BC₄²⁸⁺ as a regular pentagon: a lower bound from the local energy of a combination of Slater functions

An electron moves around these fixed nuclei, with positions (x, y, z) in bohr:
  1: charge 5 at (0.186, 0, 0)
  2: charge 6 at (0.069, 0.162, 0)
  3: charge 6 at (−0.122, 0.1, 0)
  4: charge 6 at (−0.122, −0.1, 0)
  5: charge 6 at (0.069, −0.162, 0)
E is the ground-state energy. In atomic units, without the constant repulsion between the nuclei, H = −∇²/2 + V, where V is the sum over the nuclei of −(charge)/(distance from the nucleus). Write Δ for ∇².
A variational calculation with many Gaussians gives E ≈ −123.2 (computed). The task is to prove a lower bound without a basis set.

Terms that are alike share a coefficient, and are written as sums:
  Σ is over all the nuclei
  Σ_C is over nuclei 3 and 4
  Σ_K is over the pairs (1, 2) and (1, 5), 0.20 apart
  Σ_L is over the pairs (2, 3) and (5, 4), 0.20 apart
  Σ_M is over the pair (3, 4), 0.20 apart
Inside a sum, a is the electron's distance from the first nucleus and b from the second. So |∇a| = 1 and Δa = 2/a, and c = ∇a·∇b is the cosine of the angle between the directions to the two nuclei. Also r² = x² + y² + z².

For a positive function P, which may have cusps but no kink across a surface, the local energy of φ = P is
  W = Hφ/φ = V − ΔP/(2P).
For any state ψ, integration by parts gives ⟨ψ|H − W|ψ⟩ = ∫|∇ψ − ψ∇φ/φ|²/2 ≥ 0, so E ≥ inf W (Barta's inequality). If P is a linear combination of fixed functions, W ≥ a given bound is one linear constraint on the coefficients for each point, so the best bound comes from linear programs, and needs no integrals. Only a few constraints are active. Adding a multiple of f to P changes W at the rate ((V − W)f − Δf/2)/P. The sum of these rates, weighted by the active constraints' Lagrange multipliers, is the rate at which the best bound starts to change, so it gives the coefficient's sign. The exception is an f that outgrows P far away, as a negative coefficient would then make P negative. Limits are for ε → 0⁺. Where W diverges, the constraint is that its leading coefficient is not negative, and the rates are those of that coefficient. The rates use the printed coefficients. Multipliers and optimized values are only computed. The multipliers add up to 1, apart from those where W diverges, and negligible ones are left out. “Proved” means that P > 0 and W ≥ the bound were verified for all configurations by interval arithmetic on boxes, with 1/r as a coordinate far away, and with each pole bounded through its coefficient. Proved bounds are rounded down, and the gaps and their percentages come from the bounds and E as printed.

Far away, W tends to −k²/2 if P falls off as exp(−kr), so the bound can only approach E if k ≤ √(−2E) ≈ 15.7. Start with equal orbitals on all the nuclei, P = Σ(exp(−14a)). At a nucleus, W has a pole with coefficient 14/P minus the charge. For one nucleus of each kind:
  nucleus 1: P ≈ 1.143, coefficient 7.248
  nucleus 2: P ≈ 1.142, coefficient 6.259
  nucleus 3: P ≈ 1.142, coefficient 6.259
No pole is negative, and E ≥ −187 is proved, which leaves a gap of 64 to the computed E. W is lowest at (0.01, 0, 0), 0.17 from nuclei 2, 3, 4 and 5, which is constraint (1).

Each new term comes from a scan of simple ones, with exponents and constants sized from the variational calculation. Every candidate in turn is added, with all the coefficients roughly optimized, and is set aside if that fails or makes them very large. One of the rest is picked by how close its bound comes to the computed E, with a penalty for a long formula. The other candidates shown are sampled afterwards, favouring those that gain, but leaving out any that beat it or nearly tie. Pairs of the candidates shown are tried too, though some may be skipped. A pair is kept only if it looks clearly better than those tried that include the term picked and have no tiny coefficient. These tries are reported only when they are adopted.

Round 1. About 100 candidates are tried for a term βf, including these:
  f = exp(−14√(0.05 + r²)), Δf = (196r²/(0.05 + r²) + 14r²/((0.05 + r²)√(0.05 + r²)) − 42/√(0.05 + r²)) exp(−14√(0.05 + r²)).
  f = x exp(−20√(0.05 + r²)), Δf = (400r²x/(0.05 + r²) + 20r²x/((0.05 + r²)√(0.05 + r²)) − 100x/√(0.05 + r²)) exp(−20√(0.05 + r²)).
  f = x exp(−20√(0.02 + r²)), Δf = (400r²x/(0.02 + r²) + 20r²x/((0.02 + r²)√(0.02 + r²)) − 100x/√(0.02 + r²)) exp(−20√(0.02 + r²)).
  f = Σ_C(a² exp(−14a)), Δf = Σ_C((6 − 84a + 196a²) exp(−14a)). It outgrows P far away, so β ≥ 0.
With all the coefficients optimized again:
  f | rate at (1) | best β | bound
  exp(−14√(0.05 + r²)) | 10 | 29 | −143
  x exp(−20√(0.05 + r²)) | 0.059 | no gain (meaning under about 1% of what is left to gain)
  x exp(−20√(0.02 + r²)) | 0.47 | no gain
  Σ_C(a² exp(−14a)) | 0.73 | 50 | −165
Keep exp(−14√(0.05 + r²)), so that P = Σ(exp(−14a)) + β exp(−14√(0.05 + r²)).
With β = 30, E ≥ −144 is proved, which leaves a gap of 21.
At the optimum, the active constraint is:
  (1) (−0.01, 0.14, 0), 0.082 from nucleus 2: multiplier 1

Round 2. About 100 candidates are tried for a term γf, including these:
  f = Σ_L(exp(−10a − 10b)), Δf = Σ_L((−20/a − 20/b + 200 + 200c) exp(−10a − 10b)).
  f = Σ_L(exp(−20a − 20b)), Δf = Σ_L((−40/a − 40/b + 800 + 800c) exp(−20a − 20b)).
  f = z² exp(−20√(0.02 + r²)), Δf = (2 + 400r²z²/(0.02 + r²) + 20r²z²/((0.02 + r²)√(0.02 + r²)) − 140z²/√(0.02 + r²)) exp(−20√(0.02 + r²)).
  f = Σ_L(ab exp(−10a − 10b)), Δf = Σ_L((2a/b + 2b/a − 20a(2 + c) − 20b(2 + c) + 2c + 200ab(1 + c)) exp(−10a − 10b)).
  f = exp(−20√(0.02 + r²)), Δf = (400r²/(0.02 + r²) + 20r²/((0.02 + r²)√(0.02 + r²)) − 60/√(0.02 + r²)) exp(−20√(0.02 + r²)).
With all the coefficients optimized again:
  f | rate at (1) | best γ | bound
  Σ_L(exp(−10a − 10b)) | 16 | 0.019 | −143.2
  Σ_L(exp(−20a − 20b)) | 5.0 | 0.066 | −143.2
  z² exp(−20√(0.02 + r²)) | −0.014 | −480 | −137.9
  Σ_L(ab exp(−10a − 10b)) | 0.034 | 36 | −142.9
  exp(−20√(0.02 + r²)) | −0.23 | −6.5 | −142.1
Keep z² exp(−20√(0.02 + r²)), so that P = Σ(exp(−14a)) + β exp(−14√(0.05 + r²)) + γz² exp(−20√(0.02 + r²)).
With γ = −500 and β = 33, E ≥ −138.3 is proved, which leaves a gap of 15.
At the optimum, the active constraints are:
  (1) (0.121, 0.104, 0), 0.078 from nucleus 2: multiplier 0.88
  (2) (0, 0, 0.17), 0.23 from nuclei 3 and 4: multiplier 0.12

Round 3. So far k = 14. Try other values in P = Σ(exp(−ka)) + β exp(−k√(0.05 + r²)) + γz² exp(−20√(0.02 + r²)), optimizing the coefficients for each:
  k = 11: −142.6
  k = 12: −139.8
  k = 13: −138.1
  k = 14: −137.9
  k = 15: −139.4
So k stays at 14.

Round 4. About 100 candidates are tried for a term δf, including these:
  f = Σ_K(exp(−14b)/(0.5 + a)), Δf = Σ_K((−28/(b(0.5 + a)) + 196/(0.5 + a) − 2/(a(0.5 + a)²) + 28c/(0.5 + a)² + 2/(0.5 + a)³) exp(−14b)).
  f = exp(−20√(0.02 + r²)).
  f = Σ_M(b exp(−14a) + a exp(−14b)), Δf = Σ_M((2/b − 28b/a + 196b − 28c) exp(−14a) + (2/a − 28a/b + 196a − 28c) exp(−14b)). It outgrows P far away, so δ ≥ 0.
  f = exp(−20√(0.05 + r²)), Δf = (400r²/(0.05 + r²) + 20r²/((0.05 + r²)√(0.05 + r²)) − 60/√(0.05 + r²)) exp(−20√(0.05 + r²)).
With all the coefficients optimized again:
  f | rates at (1), (2) | weighted sum | best δ | bound
  Σ_K(exp(−14b)/(0.5 + a)) | 26, −4.3 | 22 | 0.058 | −137.3
  exp(−20√(0.02 + r²)) | −0.47, 0.16 | −0.39 | −8.2 | −135.2
  Σ_M(b exp(−14a) + a exp(−14b)) | −0.67, −0.020 | −0.59 | no gain
  exp(−20√(0.05 + r²)) | −0.052, 0.21 | −0.021 | −27 | −137.4
Keep exp(−20√(0.02 + r²)), so that P = Σ(exp(−14a)) + β exp(−14√(0.05 + r²)) + γz² exp(−20√(0.02 + r²)) + δ exp(−20√(0.02 + r²)).
With δ = −8, γ = −460 and β = 36, E ≥ −135.3 is proved, which leaves a gap of 12.

So far, P = Σ(exp(−14a)) + 36 exp(−14√(0.05 + r²)) − 460z² exp(−20√(0.02 + r²)) − 8 exp(−20√(0.02 + r²))
gives E ≥ −135.3. The gap is 9.8% of the binding energy, −E.

The search went further. Those steps are left out, as each gained little or was not proved, but they did lead to a better bound. The best one proved is E ≥ −133.5, which leaves a gap of 10, and comes from
  P = Σ(exp(−14a)) + 29 exp(−14√(0.05 + r²)) − 520z² exp(−20√(0.02 + r²)) − 15 exp(−20√(0.02 + r²)) + 70 exp(−20√(0.05 + r²)).